Bounds on ground-state correlations in the ionic Hubbard model on the chain at n = 1

Spin-½ electrons move on an infinite one-dimensional lattice with sites A and B in each cell. Each cell's bonds, with the far end's cell offset in brackets, are A–B, B–A(1). Each site has two bonds.

  H = −Σ_bonds t T_ij + Σ_sites [(U/2) q_i² + ε q_i],

with T_ij = Σ_σ (c†_iσ c_jσ + h.c.) and q_i = n_i − 1. Here t = 1 and U = 1; ε = −3 on A; ε = 3 on B. There is n = 1 electron per site, and e is the ground-state energy per site. What can be proved about ⟨q(A0)⟩ and ⟨S(A0)·S(B0)⟩, with S_i the spin at i, and about other local means, in any ground state averaged over the translations and point symmetries of H? Sites are named by position, so B1 is site B of cell 1.

Bounds and proved ranges are rounded outwards (lower ends down, upper ends up). Percentages come from the printed numbers.

Averaging also over spin rotations and the particle–hole symmetry changes none of the means bounded here. The state's expectation values (moments) have the given density, and obey four more kinds of constraint. Minimizing and maximizing a mean over all symmetric moments that do so is a semidefinite program, whose dual certifies the range.

Positivity: ⟨O†O⟩ ≥ 0 for every O on one bond, and for all linear combinations of the following. Operators are taken from windows: those of radius 0 to 7, counted in bonds, around the sites A0 B0 hold 2, 4, 6, 8, 10, 12, 14 and 16 sites. The largest supplies c_i; b_i. That of radius 5 supplies S_i; {n_i, n_i²}; c_i c_i; c†_i c_j; c_i c_j; q_i c_j; S_i c_j; c†_i c_j c_j; S_i S_j; S_i c_l. Here a pair i, j is a bond; l is two bonds from i; b_iσ = (2n_i,−σ − 1)c_iσ. Adjoints and all spin components are included. These involve 849 moments and give e ≥ −2.858455.

Energy: a ground state lies below every trial state. Uncorrelated sites, filled at random so as to minimize just the on-site terms, have energy −2.5. A Hartree–Fock state with no appreciable local spins and about equal densities on equivalent sites gives e ≤ −2.858123. A matrix-product state of bond dimension 16 gives e ≤ −2.858452. So the moments' energy is held below −2.858452.

Stationarity: ⟨[H, O]⟩ = 0 for every number-conserving O. A search among O of low degree gave 35 independent equations with no new moments. Examples follow. We write P_ij = c†_i↑ c†_i↓ c_j↓ c_j↑ + h.c., X_ij = Σ_σ (c†_iσ c_jσ + h.c.)(n_i,−σ − ½), Y_ij = Σ_σ (c†_iσ c_jσ + h.c.)(n_i,−σ − n_j,−σ)², S_ij = ½ c†_i σ c_j + h.c. (σ being the Pauli matrices) and R_kij = c†_k↑ c†_k↓ (c_i↓ c_j↑ + c_j↓ c_i↑) + h.c.
O = Σ_σ c†_iσ c_jσ − h.c., with i = B1, j = A1, gives after merging equivalent terms
  −2⟨q(A1)⟩ + 2⟨q(B1)⟩ + 6⟨T(A1,B1)⟩ − ⟨X(A1,B1)⟩ + ⟨X(B1,A1)⟩ − ⟨T(A1,A2)⟩ + ⟨T(B0,B1)⟩ = 0.
From the best trial state's unrounded means these terms are about −1.76794, −1.76794, 3.90756, −0.29134, −0.29134, 0.10550 and 0.10550, which cancel to five decimals.
O = Σ_σ (n_i,−σ − ½) c†_iσ c_jσ − h.c., with i = B1, j = A1, gives after merging equivalent terms
  −1 + 2⟨q(B1)²⟩ − ⟨q(A1) q(B1)⟩ + 4⟨S(A1)·S(B1)⟩ + 2⟨P(A1,B1)⟩ + 6⟨X(B1,A1)⟩ + 0.5⟨Y(A1,B1)⟩ + ⟨X(B0,B1)⟩ − 0.5⟨q(B1) T(A1,A2)⟩ + 2⟨S(B1)·S(A1,A2)⟩ + ⟨R(B1,A1,A2)⟩ = 0.
From the best trial state's unrounded means these terms are about −1.00, 1.78, 0.83, −0.16, 0.09, −1.75, 0.31, −0.05, 0.01, −0.16 and 0.10, which cancel to two decimals.

Stability: the state is a ground state of H − μN for some chemical potential μ, so ⟨O†[H − μN, O]⟩ ≥ 0. This is imposed for linear combinations of one-site operators from the window of radius 5. Particle–hole symmetry allows μ = 0, so they may add or remove particles. For Hermitian O it is the sum rule ⟨[O, [H, O]]⟩ ≥ 0:
  O = q(A0) gives 2⟨T(A0,B0)⟩ ≥ 0.

The table has the proved ranges as constraints are added, and then as some are weakened again.
constraints | ⟨q(A0)⟩ | ⟨S(A0)·S(B0)⟩ | seconds
single bonds and energy | 0.4584 to 0.9786 | −0.3548 to −0.0156 | 0.1
positivity and energy | 0.8834 to 0.8845 | −0.0406 to −0.0402 | 10
+ stationarity | 0.8839 to 0.8840 | −0.0405 to −0.0404 | 8
+ stability | 0.8839 to 0.8840 | −0.0405 to −0.0404 | 8
no energy ceiling | 0.8839 to 0.8840 | −0.0405 to −0.0403 | 9
no energy ceiling and no stability | −0.9293 to 0.8840 | −0.3908 to 0.2500 | 6

With all constraints, the proved ranges are these, beside uncertified values.
mean | bonds apart | proved range | best trial state | mean field
⟨q(A0)⟩ | 0 | 0.8839 to 0.8840 | 0.8840 | 0.8844
⟨T(A0,B0)⟩ | 1 | 0.6512 to 0.6513 | 0.6513 | 0.6504
⟨T(A0,B1)⟩ | 3 | −0.0377 to −0.0376 | −0.0377 | −0.0375
⟨S(A0)·S(B0)⟩ | 1 | −0.0405 to −0.0404 | −0.0404 | −0.0397
⟨S(A0)·S(B1)⟩ | 3 | −0.0012 to 0.0006 | −0.0001 | −0.0001
⟨q(A0) q(B0)⟩ | 1 | −0.8338 to −0.8336 | −0.8337 | −0.8351
⟨q(A0) q(B1)⟩ | 3 | −0.7841 to −0.7781 | −0.7816 | −0.7824
⟨P(A0,B0)⟩ | 1 | 0.0460 to 0.0461 | 0.0461 | 0.0529
⟨P(A0,B1)⟩ | 3 | −0.0002 to 0.0005 | 0.0001 | 0.0002

The sign of the spin correlation is antiferromagnetic for ⟨S(A0)·S(B0)⟩, and left open for ⟨S(A0)·S(B1)⟩. The ranges exclude the mean-field value of ⟨q(A0)⟩, ⟨T(A0,B0)⟩, ⟨T(A0,B1)⟩, ⟨S(A0)·S(B0)⟩, ⟨q(A0) q(B0)⟩ and ⟨P(A0,B0)⟩. The energy itself is known to 0.00084% of the 0.358452 gained over the uncorrelated sites: −2.858455 ≤ e ≤ −2.858452.